Local energies of the spin-½ Ising–Heisenberg two-leg ladder

Each cell n ∈ ℤ has spins aₙ and bₙ of length ½ (ħ = 1), and

H = Σₙ [aᶻₙaᶻₙ₊₁ + bᶻₙbᶻₙ₊₁ + 0.75 aₙ·bₙ].

Bound the ground-state energy per cell, e, by Barta's inequality with Jastrow functions.

Bounds are rounded outwards (lower ones down, upper ones and ⟨H⟩ up). Gaps come from the printed bounds.

Turning every aₙ by π about z leaves no positive off-diagonal element. The ground state is then nonnegative, so for any ψ > 0, e is an average of the local energy Hψ/ψ per cell over configurations, and at least its minimum. A pattern lists the sites in the order a₁, b₁, a₂, … and repeats.

For ψ = 1 the local energy is 0.6875 on ↑↑, −0.0625 on ↑↓, −0.1875 on ↑↑↑↓, −0.3125 on ↑↑↓↓, −1.0625 on ↑↓↓↑, −23/48 on ↑↑↑↓↓↑ and −35/48 on ↑↓↑↓↓↑, and a search of all patterns finds nothing lower than −1.0625.

For ψ = Πₙ u^(2 bᶻₙaᶻₙ₊₁), lowering aᶻₙ and raising bᶻₙ multiplies ψ by u^(−2bᶻₙ₋₁ + 2aᶻₙ₊₁) (with the values before the move).

pattern | local energy | at u = 5/3
↑↑ | 0.6875 | 0.6875
↑↓ | 0.3125 − 0.375u² | −0.7292
↑↑↑↓ | −0.1875 | −0.1875
↑↑↓↓ | −0.3125 | −0.3125
↑↓↓↑ | −0.6875 − 0.375u⁻² | −0.8225
↑↓↑↓↓↑ | −29/48 − 0.125u⁻² | −0.6492

Each piece of the local energy depends on at most four consecutive spins, so a configuration is a path through overlapping words, and the lowest is a cycle. The table shows a few, including the lowest from a search of them all, the pattern ↑↓↓↑, so e ≥ −0.8225.

For ψ = Πₙ u^(2 (aᶻₙaᶻₙ₊₁ + bᶻₙbᶻₙ₊₁ + bᶻₙaᶻₙ₊₂)) v^(2 (aᶻₙbᶻₙ₊₁ + bᶻₙaᶻₙ₊₁)), lowering aᶻₙ and raising bᶻₙ multiplies ψ by u^(−2bᶻₙ₋₂ − 2aᶻₙ₋₁ + 2bᶻₙ₋₁ − 2aᶻₙ₊₁ + 2bᶻₙ₊₁ + 2aᶻₙ₊₂) v^(2aᶻₙ₋₁ − 2bᶻₙ₋₁ + 2aᶻₙ₊₁ − 2bᶻₙ₊₁).

pattern | local energy | at u = 13/15, v = 8/7
↑↑ | 0.6875 | 0.6875
↑↓ | 0.3125 − 0.375u⁻²v⁴ | −0.5392
↑↑↑↓ | −0.1875u² | −0.1408
↑↑↓↓ | −0.3125 | −0.3125
↑↓↓↑ | −0.6875 − 0.375u⁶v⁻⁴ | −0.78065
↑↓↑↓↓↑ | −29/48 − 0.125u²v⁻⁴ | −0.6592

With words of eight spins, the search finds no cycle below the pattern ↑↓↓↑, so e ≥ −0.7807.

A matrix-product state of bond dimension 16 gives e ≤ −0.7607. Each row below optimizes one factor for every product of z components of its type and of even degree. Distances count places in the order above. The factors printed above were simplified, so a row of the same type can do better. A gap is the distance to −0.7607 as a fraction of |e| ≈ 0.7607.

products | factors | e ≥ | gap | some lowest patterns | ⟨H⟩ in ψ | time
pairs, distance ≤ 1 | 2 | −0.813 | 6.9% | ↓↑, ↑↓↓↑ | −0.140 | 0.01 s
pairs, distance ≤ 2 | 4 | −0.813 | 6.9% | ↑↓, ↓↑, ↑↓↓↑ | −0.275 | 0.01 s
pairs, distance ≤ 3 | 6 | −0.780 | 2.5% | ↑↓↓↑, ↑↓↑↓↑↓↓↑↓↑↓↑ | −0.274 | 0.01 s
pairs, distance ≤ 4 | 8 | −0.780 | 2.5% | ↑↓↓↑, ↑↓↑↓↓↑↓↑, ↑↓↑↓↑↓↓↑↓↑↓↑ | −0.269 | 0.03 s
pairs, distance ≤ 5 | 10 | −0.773 | 1.6% | ↑↓↓↑, ↑↓↑↓↓↑↓↑, ↑↓↓↑↓↑↓↑ | −0.267 | 0.09 s
pairs, distance ≤ 6 | 12 | −0.773 | 1.6% | ↑↓↓↑, ↑↓↑↓↑↓↓↑, ↑↓↑↓↓↑↓↑ | not computed | 0.4 s
degree ≤ 4, distance ≤ 3 | 8 | −0.780 | 2.5% | ↑↓↓↑, ↑↓↑↓↓↑↓↑, ↑↓↑↓↑↓↓↑↓↑↓↑ | −0.269 | 0.02 s
degree ≤ 4, distance ≤ 4 | 16 | −0.780 | 2.5% | ↑↓↓↑, ↑↓↑↓↓↑↓↑, ↑↓↑↓↑↓↓↑↓↑ | −0.246 | 0.03 s

So local energies and that state give −0.773 ≤ e ≤ −0.7607. The lower bound comes from the optimized factors of the row “pairs, distance ≤ 5”, by a separate certificate that is not printed. For comparison, locally translation-invariant density matrices on eight spins give e ≥ −0.7696 (0.3 s), a gap of 0.0089, which is 1.4 times narrower than the 0.0123 of local energies. Altogether, with those density matrices, −0.7696 ≤ e ≤ −0.7607.